Six quantum particles joined as a network of 7 bonds: bounds from springs

Six distinguishable particles of mass 1, except that number 2 has mass 2, move in the one-dimensional continuum at zero total momentum. They are bonded along 12, 13, 14, 15, 16, 34, 56, and H = Σpᵢ²/2mᵢ + Σ_bonds v(r), with ħ = 1. Bound the ground-state energy E for v = √r and v = r.

Bounds are rounded outwards (lower ones down, upper ones up), and the constants in their formulas in the safe direction. Percentages come from the printed numbers.

If the kinetic energy is at least Σap², with each p conjugate to its bond, then E is at least the sum of the lowest levels e(a) of ap² + v. The naive split divides each particle's 1/2m equally among its bonds. Any springs kr²/2 on the bonds give a split that wastes nothing: if their ground state has ⟨r²⟩ = (1/2)D on a bond, then a = kD²/2 and p = Σₗ⟨rₗ·r⟩pₗ/⟨r²⟩ (optimized Hall–Post). In the tables D, a and e are rounded down in turn, and sums count each bond of a row. For k = 1 the normal modes' z = ω² solve (z − 1)(z − 3)²(2z² − 13z + 7) = 0, and are 0.592, 1, 3, 3, 5.91, so Σω = ΣD ≈ 7.66.
bonds | naive a | D | a
12 | 1/10 + 1/4 = 7/20 | 1.053298 | 0.554718
13, 14, 15, 16 | 1/10 + 1/4 = 7/20 | 1.075415 | 0.578258
34, 56 | 1/4 + 1/4 = 1/2 | 1.154700 | 0.666666

For v = √r, scaling gives e(a) ≥ 1.05961 a^(1/5). The best springs obey k ∝ 1/D^(3/4), solved by iteration (0.05 s) and rounded.
bond | naive e | e at k = 1 | tuned k | D | a | e
12 | 0.8589 | 0.94180 | 1 | 1.05515 | 0.55667 | 0.94246
13 (×4) | 0.8589 | 0.94966 | 0.97 | 1.09768 | 0.58437 | 0.95166
34 (×2) | 0.9224 | 0.97707 | 0.91 | 1.19736 | 0.65232 | 0.97283
Summing over bonds gives E ≥ 6.1393 (naive), 6.69458 (k = 1) and 6.69476 (tuned k). Parabolas α + 0.711 kr²/2 that touch v lie above it, so envelope theory gives Σα + (1/2)Σω ≤ 4.7385 + 3.7467 × √0.711, and E ≤ 7.8978. A Gaussian with variances sD has ⟨H⟩ ≤ 0.93668/s + 5.9197 s^(1/4), so E ≤ 6.7528 at s = 0.694. Write it as exp(−ρ²/4s). Any function of this hyperradius ρ sees at most −0.74935∇² + 4.1143 √ρ in 5 dimensions, the operator that reproduces those terms, so E ≤ 6.7328. A sum of 50 Gaussians reaches 6.7129 (14 s).
Thus 6.69476 ≤ E ≤ 6.7129. Relative to the best upper bound, the three splits fall short by 8.5%, 0.27% and 0.27%, and the envelope misses by 18%. Tuning the springs closes under 1% of the gap left at k = 1.

For v = r, scaling gives e(a) ≥ 1.01879 a^(1/3). The best springs obey k ∝ 1/√D, solved by iteration (0.05 s) and rounded.
bond | naive e | e at k = 1 | tuned k | D | a | e
12 | 0.7179 | 0.837096 | 1 | 1.054531 | 0.556017 | 0.837749
13 (×4) | 0.7179 | 0.848773 | 0.98 | 1.089042 | 0.581146 | 0.850184
34 (×2) | 0.8086 | 0.889994 | 0.95 | 1.178511 | 0.659721 | 0.886893
Summing over bonds gives E ≥ 5.2067 (naive), 6.012176 (k = 1) and 6.012271 (tuned k). Parabolas α + 1.53 kr²/2 that touch v lie above it, so envelope theory gives Σα + (1/2)Σω ≤ 2.3487 + 3.7814 × √1.53, and E ≤ 7.0261. A Gaussian with variances sD has ⟨H⟩ ≤ 0.94535/s + 5.8824 √s, so E ≤ 6.0442 at s = 0.469. Functions of its hyperradius see at most −0.75628∇² + 2.7647 ρ in 5 dimensions, so E ≤ 6.0325. A sum of 50 Gaussians reaches 6.0220 (13 s).
Thus 6.012271 ≤ E ≤ 6.0220. Relative to the best upper bound, the three splits fall short by 14%, 0.16% and 0.16%, and the envelope misses by 17%. Tuning the springs closes under 1% of the gap left at k = 1.